Intensity-dependent Rabi model: bounds on ⟨σz⟩

A doublet (σz = ±1, σ₊ = σ₋† = |↑⟩⟨↓|) couples to an untruncated oscillator a. In units of a's quantum,
H = a†a + 0.1σz + 0.4(a√(a†a) + √(a†a)a†)(σ₊ + σ₋).
Enclose ⟨σz⟩ in the lowest of the states that H connects to |0,↓⟩ (no quanta).

Bounds are rounded outwards (lower ones down, upper ones up), and pivots are rounded down. Widths come from the printed numbers.

a√(a†a)σ₊ annihilates |0,↓⟩, and √(a†a)a†σ₊ and √(a†a)a†σ₋ alternately generate |0,↓⟩, |1,↑⟩, |2,↓⟩, |3,↑⟩, |4,↓⟩, …. In this chain d(n) = ⟨n|H|n⟩ and β(n) = ⟨n−1|H|n⟩², counting sites from 0.
|2j,↓⟩: d(2j) = 2j − 0.1, β(2j) = 0.16(2j)².
|2j+1,↑⟩: d(2j+1) = (2j+1) + 0.1 = 2j + 1.1, β(2j+1) = 0.16(2j+1)².
Thus d = −0.1, 1.1, 1.9, 3.1, 3.9, 5.1, 5.9, 7.1, … and β = 0, 0.16, 0.64, 1.44, 2.56, 4, 5.76, 7.84, ….

The lowest state is a trial state for H + εσz, whose lowest level therefore obeys E(ε) ≤ E(0) + ε⟨σz⟩. So E(0) is needed from above, and E(±ε) from below. The state ψ = (200, −83, 41, −19, 9, −4, 2) has Σψ² = 49032 and Σdψ² = −4000 + 7577.9 + 3193.9 + 1119.1 + 315.9 + 81.6 + 23.6 = 8312, and the links subtract 2(16600√0.16 + 3403√0.64 + 779√1.44 + 171√2.56 + 36√4 + 8√5.76) ≥ 21324, so ⟨H⟩ ≤ (8312 − 21324)/49032 ≤ −0.2653. Its own value of σz, (−40000 + 6889 − 1681 + 361 − 81 + 16 − 4)/49032 ≈ −0.704, is no bound.

For ε = 0.05, d(2j) = 2j − 0.15 and d(2j+1) = 2j + 1.15. For any weight q > 0, a link can lower the energy by at most qψ(n)² + (β/q)ψ(n−1)², by a completed square. So H ≥ diag R, with R(n) = d(n) − q(n) − β(n+1)/q(n+1) and q(0) = 0. The weights q(2j) = 0.64(2j) and q(2j+1) = 0.64(2j+1) give
R(2j) = 2j − 0.15 − 0.64(2j) − 0.25(2j+1) = 0.22j − 0.4,
R(2j+1) = 2j + 1.15 − 0.64(2j+1) − 0.25(2j+2) = 0.22j + 0.01.
Beyond site 6, R(n) ≥ R(8) = 0.48 ≥ x = −0.302, so there the pivots of H − x, eliminated inwards by p(n) = d(n) − x − β(n+1)/p(n+1), are at least q(n). From q(7) = 4.48, rounding down:
p(6): 6.152 − 7.84/4.48 → 4.402
p(5): 5.452 − 5.76/4.402 → 4.1435
p(4): 4.152 − 4/4.1435 → 3.1866
p(3): 3.452 − 2.56/3.1866 → 2.6486
p(2): 2.152 − 1.44/2.6486 → 1.6083
p(1): 1.452 − 0.64/1.6083 → 1.054
p(0): 0.152 − 0.16/1.054 → 0.0001
All are positive, so E(0.05) ≥ −0.302.

For ε = −0.05, d(2j) = 2j − 0.05 and d(2j+1) = 2j + 1.05. The same q gives R(2j) = 0.22j − 0.3 and R(2j+1) = 0.22j − 0.09. Beyond site 6, R(n) ≥ R(7) = 0.57 ≥ x = −0.2317, and from q(7) = 4.48:
p(6): 6.1817 − 7.84/4.48 → 4.4317
p(5): 5.2817 − 5.76/4.4317 → 3.9819
p(4): 4.1817 − 4/3.9819 → 3.1771
p(3): 3.2817 − 2.56/3.1771 → 2.4759
p(2): 2.1817 − 1.44/2.4759 → 1.6
p(1): 1.2817 − 0.64/1.6 → 0.8817
p(0): 0.1817 − 0.16/0.8817 → 0.0002
So E(−0.05) ≥ −0.2317.

Hence ⟨σz⟩ ≥ (−0.302 + 0.2653)/0.05 = −0.734 and ⟨σz⟩ ≤ (−0.2653 + 0.2317)/0.05 = −0.672. With more digits in the energies:
last site kept | ε | lower | upper | width/range of σz
3 | ±0.1 | −0.80 | −0.58 | 0.11
3 | ±0.01 | −1.30 | −0.09 | 0.61
3 | ±0.001 | −6.7 | 5.3 | 6.0
6 | ±0.1 | −0.746 | −0.653 | 0.047
6 | ±0.01 | −0.725 | −0.684 | 0.021
6 | ±0.001 | −0.86 | −0.55 | 0.16
16 | ±0.1 | −0.744 | −0.655 | 0.045
16 | ±0.01 | −0.7090 | −0.7001 | 0.0045
16 | ±0.001 | −0.70504 | −0.70415 | 4.5e-4

The curvature −E″(0) ≈ 0.88 adds about 0.88|ε| to the width at small ε, while errors in the energies are divided by |ε|. From the row with last site 16 and ε = ±0.001, −0.70504 ≤ ⟨σz⟩ ≤ −0.70415.